Cutting a 12-site piece of the triangular lattice into fragments: lower bounds in the Hubbard model

The sites, with one orbital each, lie on a triangular grid:

     1
   2   3   4
 5   6       7   8
       9  10  11
            12

The 18 nearest-neighbour bonds are 1–2–3–4, 5–6, 7–8, 9–10–11–12, 1–3, 2–5, 2–6, 3–6, 4–7, 6–9, 7–10, 7–11, 8–11 and 10–12. The Hamiltonian is H = −t Σ hᵢⱼ + U Σ nᵢ↑nᵢ↓, where hᵢⱼ = Σσ (c†ᵢσ cⱼσ + h.c.) hops along a bond. Here t = 1 and U = 4, so energies are in units of t.

We bound E₀, the lowest energy of this finite lattice model with 12 electrons, using interacting pieces of at most five sites.

Bounds are rounded outwards (lower ones down, upper ones up), unless marked “about”. Gaps and percentages come from the printed numbers.

From above, the best determinant found, with Sᶻ = 1, gives −6.482 and a Lanczos vector of spin 0 over 853,776 determinants gives E₀ ≤ −8.055, with a hopping energy of −13.8. For a lower bound, put xᵢ = nᵢ − 1 and qᵢ = xᵢ²/2. Since Σxᵢ = 0, the on-site terms equal 4Σqᵢ, and any multiple μΣxᵢ can be subtracted. If H is cut into pieces, E₀ is at least the sum of their lowest eigenvalues, each taken over all electron numbers N and spins S (Anderson's bound).

Start with the bonds. Each term is shared equally among those of the 18 pieces that contain it. Here μ = 0. Like pieces share a row.

piece | how many | N, S | energy ≥
−h₁₂ + 2q₁ + q₂ | 12 | 2, 0 | −1.3861
−h₂₃ + q₂ + q₃ | 6 | 2, 0 | −1.5616

So E₀ ≥ −12×1.3861 − 6×1.5616 = −26.0028. The pieces' ground states disagree: ⟨q₂⟩ is 0.162 in {1, 2} but 0.189 in {2, 6} (the symmetry-averaged trial state has 0.127). Moving a little of a term to the piece where it contributes the higher energy raises the sum.

The next table tunes the shares, then adds a free-electron piece that spans the whole graph (its minimum is −Σ|one-electron levels|), and then lets overlapping pieces trade terms Sᵢ·Sⱼ, xᵢxⱼ and longer hops that cancel in the sum. Each entry has its own tuned μ. A piece that lies inside a larger one is dropped.

pieces | how many | sites in each | equal | tuned | free piece | trades | gap/hopping energy | seconds
bonds | 18 | 2 | −26.01 | −25.95 | −14.91 | −14.91 | 50% | 0.5
stars (a site and its neighbours) | 8 | 3–5 | −10.74 | −9.49 | −9.49 | −9.29 | 8.9% | 1.6
connected triples | 30 | 3 | −15.72 | −11.94 | −11.54 | −11.45 | 25% | 1.9
connected sets of four | 44 | 4 | −14.61 | −10.45 | −10.45 | −9.98 | 14% | 4.6

For the stars, the three steps remove 47%, 0% and 7% of the equal shares' gap. Without the free piece, the tuned bonds do worse than simply dropping U, which gives about −17.42.

Here is a whole certificate on the stars, with the shares from the column “tuned” rounded. Here μ = 0. Copies are images under the symmetries of H. A piece's slack is its mean in the symmetry-averaged trial state less its bound.

piece | copies | N, S | energy ≥ | slack
−0.25h₁₂ − 0.65h₁₃ − 0.4h₂₃ − 0.1h₂₆ − 0.5h₃₄ − 0.3h₃₆ + 1.5q₁ + 0.45q₂ + 3.05q₃ + 0.65q₄ − 0.15x₁ − 0.05x₂ + 0.05x₃ + 0.15x₄ | 4 | 4, 1 | −1.128 | 0.181
−0.75(h₁₂ + h₂₅) − 0.35(h₁₃ + h₅₆) − 0.5(h₂₃ + h₂₆) − 0.4h₃₆ + 2.5(q₁ + q₅) + 3.1q₂ + 0.75(q₃ + q₆) + 0.15(x₁ + x₅) + 0.1x₂ | 2 | 5, 1/2 | −1.689 | 0.185
−0.5(h₃₄ + h₄₇) + 0.2(q₃ + q₇) + 2.7q₄ − 0.05(x₃ + x₇) − 0.3x₄ | 2 | 3, 1/2 | −0.842 | 0.212

So E₀ ≥ −4×1.128 − 2×1.689 − 2×0.842 = −9.574. The slacks of all copies add up to 1.518, which is this certificate's gap up to rounding, and 48% of that lies in the piece on {1, 2, 3, 4, 6} and its images. The best entry in the table of all the cuts gives −9.29 ≤ E₀ ≤ −8.055.